A particle in a hexomino

· A B
C D ·
E F ·

A to F are unit squares. Bound the lowest eigenvalue λ of the continuum −∇² in the lettered region, with ψ = 0 on its walls. Then bound the probabilities of some well-occupied squares.

Bounds, including those on probabilities, are rounded outwards (lower ones down, upper ones up). Gaps and the probabilities' ranges come from the printed bounds.

Enlarging the region lowers λ, so the enclosing 3×3 box gives λ ≥ π²(1/9 + 1/9) ≥ 2.193. Rounding it into a disc of the same area 6 also lowers it (Faber–Krahn), so λ ≥ 2.4048²π/6 ≥ 3.028. Along a wall-to-wall chord of length ℓ, the kinetic energy is at least π²/ℓ² per unit probability. Summed over the axis-parallel chords through a point, 1/ℓ² is 1/9 + 1/4 = 13/36 in A, D and F; 1/4 + 1/4 = 1/2 in C and E; 1/4 + 1 = 5/4 in B. So λ ≥ 13π²/36 ≥ 3.564.

The inscribed 2×2 rectangle CDEF gives λ ≤ π²/2 ≤ 4.935. A better trial state mixes the normalized ground states of two rectangles, each extended by zero: u₁ on CDEF (2×2, level 4.935) and u₂ on ADF (1×3, level 10.97). Where they overlap, (∫uᵢuⱼ, ∫∇uᵢ·∇uⱼ) is (0.486, 1.74) for u₁u₂. These are rounded to the safe side, and ψ = 10u₁ + u₂ has ∫ψ² ≥ 110.72 and ∫|∇ψ|² ≤ 539.27, so λ ≤ 4.871.

Hersch's method gives each shared edge its own number p, and adds p∫ψ² over that edge to the energy on one side and −p∫ψ² on the other, which changes nothing in total. Each square then separates into intervals with these Robin coefficients at their ends (∞ at walls), and λ is at least the lowest square's level. The table gives each interval's two coefficients and its ground state, with rounded constants and coordinates measured within the square, and adds up the exact levels, each rounded down.

square | x ends: ground state | y ends: ground state | level ≥
A | (∞, 2.37): sin(2.36x) | (−1.34, ∞): sinh(1.05(1−y)) | 5.56 − 1.10 = 4.46
B | (−2.37, ∞): sinh(2.33(1−x)) | (∞, ∞): sin(πy) | −5.41 + 9.86 = 4.45
C | (∞, −0.45): sin(1.22x) | (0.26, ∞): sin(1.72(1−y)) | 1.47 + 2.96 = 4.43
D | (0.45, ∞): sin(1.81(1−x)) | (0.2, 1.34): cos(1.08y − 0.18) | 3.29 + 1.16 = 4.45
E | (∞, 0.03): sin(1.59x) | (∞, −0.26): sin(1.39y) | 2.52 + 1.91 = 4.43
F | (−0.03, ∞): sin(1.55(1−x)) | (∞, −0.2): sin(1.43y) | 2.40 + 2.05 = 4.45

Hence λ ≥ 4.43, set by C and E. Subdividing tightens this. Each row below uses the optimal p on its grid for the lower bound, and Rayleigh–Ritz with piecewise biquadratic functions for the upper one. Graded parts grow as 1:3:5:… from both ends.

parts per side | numbers p | functions | lower | upper | gap/upper | time
1 | 6 | 13 | 4.44 | 4.75 | 6.5% | 7 ms
2 equal | 36 | 73 | 4.57 | 4.70 | 2.8% | 10 ms
4 equal | 168 | 337 | 4.631 | 4.686 | 1.2% | 20 ms
8 equal | 720 | 1441 | 4.658 | 4.683 | 0.53% | 70 ms
8 graded | 720 | 1441 | 4.668 | 4.681 | 0.28% | 80 ms
16 graded | 2976 | 5953 | 4.6763 | 4.6797 | 0.073% | 0.3 s

The certificate's 4.43 closes 78% of the gap between the chords' 3.564 and the upper bound 4.6797.

Add a potential ±v where the ground state has probability P. As a trial state it gives λ(±v) ≤ λ ± vP, so with λ ≤ 4.6797, Hersch's lower bounds on λ(+v) and λ(−v) confine P.

place | v | λ(+v) ≥ | λ(−v) ≥ | proved range of P | best trial state
D | 0.5 | 4.8222 | 4.5159 | 28.5% to 32.8% | 30.5%
C | 0.5 | 4.7911 | 4.5499 | 22.2% to 26.0% | 24.1%
F | 0.5 | 4.7815 | 4.5594 | 20.3% to 24.1% | 22.3%
E | 0.5 | 4.7772 | 4.5634 | 19.5% to 23.3% | 21.4%